Spectral gap of a quantum graph with eight vertices and 16 wires

The wires are AD, AF, CF, CG, DE, DH, FG, GH of length 1; AB, AH, BC, BE, CD, CH, EG, EH of length 2. The Hamiltonian is −d²/dx², with ψ continuous and outgoing slopes that add up to zero at each vertex, so λ₁ = 0. Bound the gap λ₂. Then enclose the next levels.

Bounds are rounded outwards (lower ones down, upper ones up). Percentages and ratios come from the printed bounds.

No single cut disconnects the graph, so rearrangement compares it with a ring of the same length 24: λ₂ ≥ π²/144 ≥ 0.0685.

From above, take ψ linear on each wire, with A = 1, B = 12, C = −2, D = −2, E = 1, F = −3, G = −4, H = −4.

wire | ℓ | ∫ψ′² | ∫ψ | ∫ψ²
AB | 2 | 121/2 | 13 | 314/3
AD | 1 | 9 | −1/2 | 1
AF | 1 | 16 | −1 | 7/3
AH | 2 | 25/2 | −3 | 26/3
BC | 2 | 98 | 10 | 248/3
BE | 2 | 121/2 | 13 | 314/3
CD | 2 | 0 | −4 | 8
CF | 1 | 1 | −5/2 | 19/3
CG | 1 | 4 | −3 | 28/3
CH | 2 | 2 | −6 | 56/3
DE | 1 | 9 | −1/2 | 1
DH | 1 | 4 | −3 | 28/3
EG | 2 | 25/2 | −3 | 26/3
EH | 2 | 25/2 | −3 | 26/3
FG | 1 | 1 | −7/2 | 37/3
GH | 1 | 0 | −4 | 16
all | 24 | 605/2 | −1 | 1207/3

With its mean removed, λ₂ ≤ (605/2)/(1207/3 − (−1)²/24) = 1452/1931 ≤ 0.7520.

On all such functions, ∫ψ′² − 0.72∫ψ² has the diagonal (1.56, 0.06, 1.58, 2.3, 0.82, 2.28, 2.3, 1.58) and the off-diagonals −1.12 for ℓ = 1 and −0.74 for ℓ = 2. Of its pivots 1.56, −0.291, 3.46, 2.36, 1.67, 1.52, 1.30, 0.559, one is negative, so these functions' gap exceeds 0.72. The rest of a general ψ vanishes at the vertices, adds its energy without a cross term, and costs at least π²/4. By Cauchy–Schwarz, 1/λ₂ ≤ 1/0.72 + 4/π², so λ₂ ≥ 0.5573. Dividing the wires into equal elements, the same two arguments give:

length | nodes | lower | upper | width/upper | time
1 | 16 | 0.617 | 0.659 | 6.4% | 8 ms
1/2 | 40 | 0.623 | 0.634 | 1.7% | 4 ms
1/4 | 88 | 0.6252 | 0.6278 | 0.41% | 8 ms
1/8 | 184 | 0.62560 | 0.62624 | 0.10% | 40 ms

On a wire of length ℓ, a solution of energy k² is fixed by its end values, which allows an exact count. The number of levels below k² is Σ⌊kℓ/π⌋ plus the number of negative Gaussian pivots of the vertex matrix with diagonal Σ cot kℓ and off-diagonals −1/sin kℓ.

Here every kℓ is below π, so only the pivots count.

k | pivots, A to H | count
0.79102 | 1.96, −0.545, 3.78, 2.87, 1.88, 1.92, 1.61, 0.00027 | 1
0.79103 | 1.96, −0.545, 3.78, 2.87, 1.88, 1.92, 1.61, −0.00030 | 2

The count alone gives 0.625712 ≤ λ₂ ≤ 0.625729, and its lower bound is 9.1 times the first one.

The same count encloses the next levels, here beside Friedlander's lower bound (nπ/48)² and the levels ((n − 1)π/24)² of an interval, which are no bound in general.

n | Friedlander | interval | lower | upper
3 | 0.0385 | 0.0685 | 0.7869 | 0.7871
4 | 0.0685 | 0.154 | 0.9580 | 0.9582
5 | 0.107 | 0.274 | 1.329 | 1.330
6 | 0.154 | 0.428 | 1.442 | 1.443
7 | 0.209 | 0.617 | 2.345 | 2.347
8 | 0.274 | 0.840 | 2.467 | 2.468
9 | 0.346 | 1.10 | 2.467 | 2.468
10 | 0.428 | 1.39 | 2.731 | 2.732
11 | 0.518 | 1.71 | 3.183 | 3.184
12 | 0.616 | 2.07 | 4.396 | 4.397